Necessary and sufficient conditions for the well (e^(−r) − e^(−4r))/r to bind in two dimensions

In the continuum in two dimensions, H = −∇² − g v(r) (ħ = 1, mass ½), with v(r) = (e^(−r) − e^(−4r))/r. For angular momenta m = 1, 2, 3, 4, 5, 7 and 15, bound the coupling at which the first bound state appears.

Bounds and their coefficients are rounded outwards (lower bounds down, sufficient couplings up). The table of lower bounds and the errors come from the printed numbers.

With t = ln r and λ = m, a sector binds exactly when some w(t), which stands for the radial function, has ∫(w′² + λ²w²) dt < g∫q w² dt, where q = r²v. Hölder's inequality and the sharp Sobolev inequality on the line then require g^p I(p) ≥ C(2λ)^(2p−1), with I(p) = ∫q^p dt and C = p^p Γ(p)²/((p − 1)^(p−1) Γ(2p)) (Glaser–Martin–Grosse–Thirring). p = 1 is Bargmann's condition.

I(1) = ∫ e^(−r) − e^(−4r) dr = 3/4 = 0.75, so g ≥ 8λ/3
I(5/4) = ∫ r^(1/4) (e^(−r) − e^(−4r))^(5/4) dr ≈ 0.515189, so g ≥ 4.3831λ^(6/5)
I(3/2) = ∫ √r (e^(−r) − e^(−4r))^(3/2) dr ≈ 0.361697, so g ≥ 5.0305λ^(4/3)
I(2) = ∫ r(e^(−r) − e^(−4r))² dr = 297/1600 = 0.185625, so g ≥ 5.3602λ^(3/2)
I(3) = ∫ r²(e^(−r) − e^(−4r))³ dr = 415/7776 ≈ 0.0533693, so g ≥ 5.1287λ^(5/3)
I(4) = ∫ r³(e^(−r) − e^(−4r))⁴ dr = 22882011816483/1404415201280000 ≈ 0.0162929, so g ≥ 4.8027λ^(7/4)
I(6) = ∫ r⁵(e^(−r) − e^(−4r))⁶ dr = 78464166359381/47425234268160000 ≈ 0.00165448, so g ≥ 4.3383λ^(11/6)
p → ∞ is Hardy's bound. q peaks at r ≈ 1.12, where dq/dr = (1 − r)e^(−r) + (4r − 1)e^(−4r) vanishes, and q ≤ 0.35275 gives g ≥ 2.8348λ².

The resulting lower bounds on g are:
m | p = 1 | 5/4 | 3/2 | 2 | 3 | 4 | 6 | ∞
1 | 2.66 | 4.38 | 5.03 | 5.360 | 5.12 | 4.80 | 4.33 | 2.83
2 | 5.33 | 10.0 | 12.6 | 15.1 | 16.282 | 16.15 | 15.45 | 11.3
3 | 8.00 | 16.3 | 21.7 | 27.8 | 32.00 | 32.843 | 32.51 | 25.5
4 | 10.6 | 23.1 | 31.9 | 42.8 | 51.6 | 54.33 | 55.092 | 45.3
5 | 13.3 | 30.2 | 43.0 | 59.9 | 74.9 | 80.2 | 82.94 | 70.8
7 | 18.6 | 45.2 | 67.3 | 99.2 | 131 | 144 | 153.6 | 138
15 | 40.0 | 113 | 186 | 311 | 467 | 549 | 621 | 637

Any trial w gives a sufficient coupling, the left side's integral over the right's. Calogero's has a kink at r = R, and the Sobolev optimizers are smooth.
m = 1: min(r/R, R/r) with R = 1.1 gives 2/0.28247, or 7.09. sech(ln r) gives (8/3)/0.495183, or 5.3853.
m = 2: min(r/R, R/r)² with R = 1.1 gives 4/0.16360, or 24.5. sech²(ln(r/1.1)) gives (32/5)/0.391284, or 16.357.
m = 3: min(r/R, R/r)³ with R = 1.1 gives 6/0.11338, or 53.0. sech³(ln(r/1.1)) gives (384/35)/0.332877, or 32.960.
m = 4: min(r/R, R/r)⁴ with R = 1.1 gives 8/0.086331, or 92.7. sech⁵(4 ln(r/1.1)/5) gives (4096/231)/0.321139, or 55.215.
m = 5: min(r/R, R/r)⁵ with R = 1.1 gives 10/0.069574, or 143.8. sech⁵(ln(r/1.1)) gives (5120/231)/0.266528, or 83.161.
m = 7: min(r/R, R/r)⁷ with R = 1.1 gives 14/0.050024, or 280. sech⁸(7 ln(r/1.1)/8) gives (458752/12155)/0.242083, or 155.905.
m = 15: min(r/R, R/r)¹⁵ with R = 1.1 gives 30/0.023474, or 1279. sech⁸(15 ln(r/1.1)/8) gives (196608/2431)/0.118153, or 685.

A validated node count gives the true thresholds, and relative errors are measured from the middle of its interval. The table has them for the better upper bound and for the best finite p above. Its last columns share out the latter's loss, unless that is negligible, between the two inequalities, in the true state (uncertified).
m | between | upper bound's error | p | its error | Hölder's share | Sobolev's
1 | 5.37872 and 5.37873 | 0.12% | 2 | 0.35% | 78% | 22%
2 | 16.3236 and 16.3237 | 0.20% | 3 | 0.26% | 69% | 31%
3 | 32.9097 and 32.9098 | 0.15% | 4 | 0.20% | 63% | 37%
4 | 55.1554 and 55.1555 | 0.11% | 6 | 0.12% | 60% | 40%
5 | 83.0663 and 83.0664 | 0.11% | 6 | 0.15% | 57% | 43%
7 | 155.8916 and 155.8917 | 0.0086% | 6 | 1.5% | 52% | 48%
15 | 673.9 and 674.0 | 1.6% | 6 | 7.9% | 52% | 48%